Necessary and sufficient conditions for the finite-range well (1 − r)³/r to bind

In the continuum in three dimensions, H = −∇² − g v(r) (ħ = 1, mass ½), with v(r) = (1 − r)³/r for r < 1 and v = 0 beyond. For angular momenta ℓ = 0, 1, 2, 3, 5, 7 and 8, bound the coupling at which the first bound state appears.

Bounds and their coefficients are rounded outwards (lower bounds down, sufficient couplings up). The table of lower bounds and the errors come from the printed numbers.

With t = ln r and λ = ℓ + ½, a sector binds exactly when some w(t), which stands for √r times the radial function, has ∫(w′² + λ²w²) dt < g∫q w² dt, where q = r²v. Hölder's inequality and the sharp Sobolev inequality on the line then require g^p I(p) ≥ C(2λ)^(2p−1), with I(p) = ∫q^p dt and C = p^p Γ(p)²/((p − 1)^(p−1) Γ(2p)) (Glaser–Martin–Grosse–Thirring). p = 1 is Bargmann's condition.

I(1) = ∫₀¹ [1 − 3r + 3r² − r³] dr = 1 − 3/2 + 1 − 1/4 = 1/4 = 0.25, so g ≥ 8λ
I(5/4) ≈ 0.125281, so g ≥ 13.584λ^(6/5)
I(3/2) ≈ 0.0644272, so g ≥ 15.890λ^(4/3)
I(2) = ∫₀¹ [r − 6r² + 15r³ − 20r⁴ + 15r⁵ − 6r⁶ + r⁷] dr = 1/2 − 2 + 15/4 − 4 + 5/2 − 6/7 + 1/8 = 1/56 ≈ 0.0178571, so g ≥ 17.281λ^(3/2)
I(3) = ∫₀¹ [r² − 9r³ + 36r⁴ − 84r⁵ + 126r⁶ − 126r⁷ + 84r⁸ − 36r⁹ + 9r¹⁰ − r¹¹] dr = 1/3 − 9/4 + 36/5 − 14 + 18 − 63/4 + 28/3 − 18/5 + 9/11 − 1/12 = 1/660 ≈ 0.00151515, so g ≥ 16.812λ^(5/3)
I(4) = ∫₀¹ [r³ − 12r⁴ + 66r⁵ − 220r⁶ + 495r⁷ − 792r⁸ + 924r⁹ − 792r¹⁰ + 495r¹¹ − 220r¹² + 66r¹³ − 12r¹⁴ + r¹⁵] dr = 1/4 − 12/5 + 11 − 220/7 + 495/8 − 88 + 462/5 − 72 + 165/4 − 220/13 + 33/7 − 4/5 + 1/16 = 1/7280 ≈ 0.000137363, so g ≥ 15.849λ^(7/4)
I(6) = 1/807576 ≈ 1.23827×10⁻⁶, so g ≥ 14.397λ^(11/6)
p → ∞ is Hardy's bound. q peaks at r ≈ 0.250, where dq/dr = −(4r − 1)(r − 1)² vanishes, and q ≤ 0.10546875 gives g ≥ 256λ²/27.

The resulting lower bounds on g are:
ℓ | p = 1 | 5/4 | 3/2 | 2 | 3 | 4 | 6 | ∞
0 | 4.00 | 5.91 | 6.30 | 6.10 | 5.29 | 4.71 | 4.04 | 2.37
1 | 12.0 | 22.0 | 27.2 | 31.7 | 33.04 | 32.2 | 30.2 | 21.3
2 | 20.0 | 40.7 | 53.9 | 68.3 | 77.4 | 78.77 | 77.2 | 59.2
3 | 28.0 | 61.0 | 84.4 | 113 | 135.6 | 141.9 | 143.12 | 116
5 | 44.0 | 105 | 154 | 222 | 288 | 313 | 327.7 | 286
7 | 60.0 | 152 | 233 | 354 | 483 | 538 | 578 | 533
8 | 68.0 | 177 | 275 | 428 | 595 | 670 | 728 | 685

As v never rises, the s wave also needs √g ∫√v dr ≥ π/2 (Calogero–Cohn), and ∫√v dr ≈ 1.17810 gives g ≥ 1.77.

Any trial w gives a sufficient coupling, the left side's integral over the right's. Calogero's has a kink at r = R, and the Sobolev optimizers are smooth.
ℓ = 0: √min(r/R, R/r) with R = 0.19 gives 1/0.12944, or 7.73. √sech(ln(r/0.18)) gives (3π/8)/0.181986, or 6.474.
ℓ = 1: min(r/R, R/r)^(3/2) with R = 0.23 gives 3/0.062437, or 48.1. sech²(3 ln(r/0.2)/4) gives (24/5)/0.142626, or 33.66.
ℓ = 2: min(r/R, R/r)^(5/2) with R = 0.24 gives 5/0.040147, or 124.6. sech³(5 ln(r/0.21)/6) gives (64/7)/0.114977, or 79.52.
ℓ = 3: min(r/R, R/r)^(7/2) with R = 0.24 gives 7/0.029348, or 239. sech⁵(7 ln(r/0.22)/10) gives (512/33)/0.107197, or 144.74.
ℓ = 5: min(r/R, R/r)^(11/2) with R = 0.24 gives 11/0.018959, or 581. sech⁸(11 ln(r/0.23)/16) gives (32768/1105)/0.0894689, or 331.5.
ℓ = 7: min(r/R, R/r)^(15/2) with R = 0.24 gives 15/0.013970, or 1074. sech⁸(15 ln(r/0.24)/16) gives (98304/2431)/0.0681944, or 592.98.
ℓ = 8: min(r/R, R/r)^(17/2) with R = 0.24 gives 17/0.012341, or 1378. sech⁸(17 ln(r/0.24)/16) gives (32768/715)/0.0608137, or 753.7.

A validated node count gives the true thresholds, and relative errors are measured from the middle of its interval. The table has them for the better upper bound and for the best finite p above. Its last columns share out the latter's loss, unless that is negligible, between the two inequalities, in the true state (uncertified).
ℓ | between | upper bound's error | p | its error | Hölder's share | Sobolev's
0 | 6.4388 and 6.4389 | 0.55% | 3/2 | 2.2% | 81% | 19%
1 | 33.472 and 33.473 | 0.56% | 3 | 1.3% | 74% | 26%
2 | 79.305 and 79.306 | 0.27% | 4 | 0.68% | 73% | 27%
3 | 144.019 and 144.020 | 0.50% | 6 | 0.62% | 61% | 39%
5 | 330.24 and 330.25 | 0.38% | 6 | 0.77% | 61% | 39%
7 | 592.275 and 592.276 | 0.12% | 6 | 2.4% | 56% | 44%
8 | 751.72 and 751.73 | 0.26% | 6 | 3.2% | 55% | 45%